Consistent marginals for the spin-(½, 1) XXZ bond-alternating chain

Each cell n ∈ ℤ has spins aₙ and bₙ of lengths ½ and 1 (ħ = 1), and

H = Σₙ [aˣₙbˣₙ + aʸₙbʸₙ + 0.5 (aᶻₙbᶻₙ + bˣₙaˣₙ₊₁ + bʸₙaʸₙ₊₁) + 0.25 bᶻₙaᶻₙ₊₁].

Bound the ground-state energy per cell, e, by requiring a cluster's density matrix to look translation invariant.

Gaps and percentages come from the printed, rounded numbers, unless stated otherwise.

On the consecutive sites b₁, a₂, b₂, a₃, b₃ (written b₁…b₃), sharing each term equally among its copies gives

K = (1/2) (aˣ₂bˣ₂ + aʸ₂bʸ₂ + aˣ₃bˣ₃ + aʸ₃bʸ₃) + (1/4) (aᶻ₂bᶻ₂ + aᶻ₃bᶻ₃ + bˣ₁aˣ₂ + bʸ₁aʸ₂ + bˣ₂aˣ₃ + bʸ₂aʸ₃) + (1/8) (bᶻ₁aᶻ₂ + bᶻ₂aᶻ₃),

whose translates add up to H. The lowest sectors of K begin at −1.03292 for total Sᶻ = 0 (26 states), −1.013 for ±1 (22) and −0.944 for ±2 (13). So e ≥ −1.0330 (bounds are verified and rounded outwards). Averaged over translations, the true state has the same reduced density matrix (marginal) on b₁a₂b₂ and b₂a₃b₃, and minimizing ⟨K⟩ under that condition raises the bound to −1.0216. To see what matters, each row below requires one more operator to have the same mean on all its copies in the cluster. Each was picked for its gain and simplicity, from up to 13 tried at that step.

operator | copies' means in the previous optimal density matrix | e ≥ | part of the full gain so far | lost if only this row is dropped (from unrounded values)
(bᶻₙ)²aᶻₙ₊₁bᶻₙ₊₁ | −0.030, −0.099 | −1.0254 | 67% | under 0.1%
bˣₙaˣₙ₊₁ + bʸₙaʸₙ₊₁ | −0.494, −0.453 | −1.0244 | 75% | 0.4%
(bᶻₙ)² | 0.452, 0.494, 0.475 | −1.0237 | 82% | 8%
{aₙ₊₁·bₙ, bₙ·bₙ₊₁} (anticommutator) | −1.418, −1.382 | −1.0234 | 84% | 8%
aᶻₙbᶻₙ | −0.206, −0.210 | −1.0232 | 86% | 5%
bˣₙaˣₙ₊₁(bᶻₙ₊₁)² + bʸₙaʸₙ₊₁(bᶻₙ₊₁)² | −0.138, −0.146 | −1.0228 | 89% | 3%
aˣₙbˣₙ + aʸₙbʸₙ | −0.665, −0.668 | −1.0228 | 89% | 0.7%

The multipliers of these conditions add terms that cancel between translates. Rounded, they give the certificate

K′ = 0.56 (aˣ₂bˣ₂ + aʸ₂bʸ₂) + 0.44 (aˣ₃bˣ₃ + aʸ₃bʸ₃) + 0.57 aᶻ₂bᶻ₂ − 0.07 aᶻ₃bᶻ₃ + 0.23 (bˣ₁aˣ₂ + bʸ₁aʸ₂) + 0.27 (bˣ₂aˣ₃ + bʸ₂aʸ₃) + 0.125 bᶻ₁aᶻ₂ + 0.125 bᶻ₂aᶻ₃ − 0.01 (bᶻ₁)²aᶻ₂bᶻ₂ + 0.01 (bᶻ₂)²aᶻ₃bᶻ₃ − 0.04 (bᶻ₁)² + 0.18 (bᶻ₂)² − 0.14 (bᶻ₃)² − 0.05 {a₂·b₁, b₁·b₂} + 0.05 {a₃·b₂, b₂·b₃} + 0.11 [bˣ₁aˣ₂(bᶻ₂)² + bʸ₁aʸ₂(bᶻ₂)²] − 0.11 [bˣ₂aˣ₃(bᶻ₃)² + bʸ₂aʸ₃(bᶻ₃)²].

The lowest sectors of K′ begin at −1.02283 for total Sᶻ = 0, −1.02237 for ±1 and −0.956 for ±2. So e ≥ −1.0229. The last row's −1.0228 uses the multipliers before rounding, and the full −1.0216 uses all the conditions, in separate certificates.

Matrix-product states of bond dimension χ give e ≤ −0.996 (χ = 2), −1.003 (χ = 4), −1.0051 (χ = 8), −1.0053 (χ = 16) and −1.0054 (χ = 32). The best product state found has −0.7500, so the correlation energy is about 0.2554. The table's three lower bounds impose no condition, equal means for the terms of H, and equal marginals. The gap from the third to −1.0054 is given relative to the correlation energy.

best cluster tried of each length | states | no condition | terms of H | marginals | gap | time
b₁a₂b₂ | 18 | −1.049 | −1.049 | −1.049 | 17% | 0.03 s
a₁…b₂ | 36 | −1.073 | −1.049 | −1.049 | 17% | 0.04 s
b₁…b₃ | 108 | −1.0330 | −1.027 | −1.0216 | 6.3% | 0.07 s
a₁…b₃ | 216 | −1.039 | −1.020 | −1.017 | 4.5% | 0.1 s
b₁…b₄ | 648 | −1.021 | −1.017 | −1.0148 | 3.7% | 1 s

Hence −1.0148 ≤ e ≤ −1.0054. The lower bound comes from the marginals on b₁…b₄, by a separate certificate that is not printed. On b₁…b₄, operators outside H close 19% of the gap left at −1.017.

uncertified mean | optimum on 5 spins | on 7 | trial state
aˣₙbˣₙ + aʸₙbʸₙ | −0.666 | −0.667 | −0.664
aᶻₙbᶻₙ | −0.206 | −0.212 | −0.218
bˣₙaˣₙ₊₁ + bʸₙaʸₙ₊₁ | −0.467 | −0.448 | −0.429
bᶻₙaᶻₙ₊₁ | −0.075 | −0.070 | −0.073
(bᶻₙ)²aᶻₙ₊₁bᶻₙ₊₁ | −0.086 | −0.095 | −0.105
(bᶻₙ)² | 0.483 | 0.495 | 0.510
{aₙ₊₁·bₙ, bₙ·bₙ₊₁} | −1.383 | −1.366 | −1.352
bˣₙaˣₙ₊₁(bᶻₙ₊₁)² + bʸₙaʸₙ₊₁(bᶻₙ₊₁)² | −0.141 | −0.142 | −0.149

The optimum has entropy 1.01 bits on b₁…b₃ but 1.74 on b₁a₂b₂, a drop that no translation-invariant state can have. On b₁…b₄ the drop is 0.78 bits.

With coefficient g on O = bᶻₙaᶻₙ₊₁, equal marginals within a₁…b₃ and freshly optimized trial states with χ ≤ 16 give:

g | e ≥ | e ≤ | product state | gap | ⟨O⟩ at the optimum | in the trial state
0.125 | −1.009 | −0.997 | −0.750 | 4.9% | −0.056 | −0.058
0.25 | −1.017 | −1.0053 | −0.7500 | 4.6% | −0.071 | −0.073
0.375 | −1.027 | −1.015 | −0.750 | 4.5% | −0.084 | −0.088
0.5 | −1.038 | −1.027 | −0.750 | 4.0% | −0.097 | −0.103
0.75 | −1.0655 | −1.0571 | −0.7500 | 2.7% | −0.128 | −0.135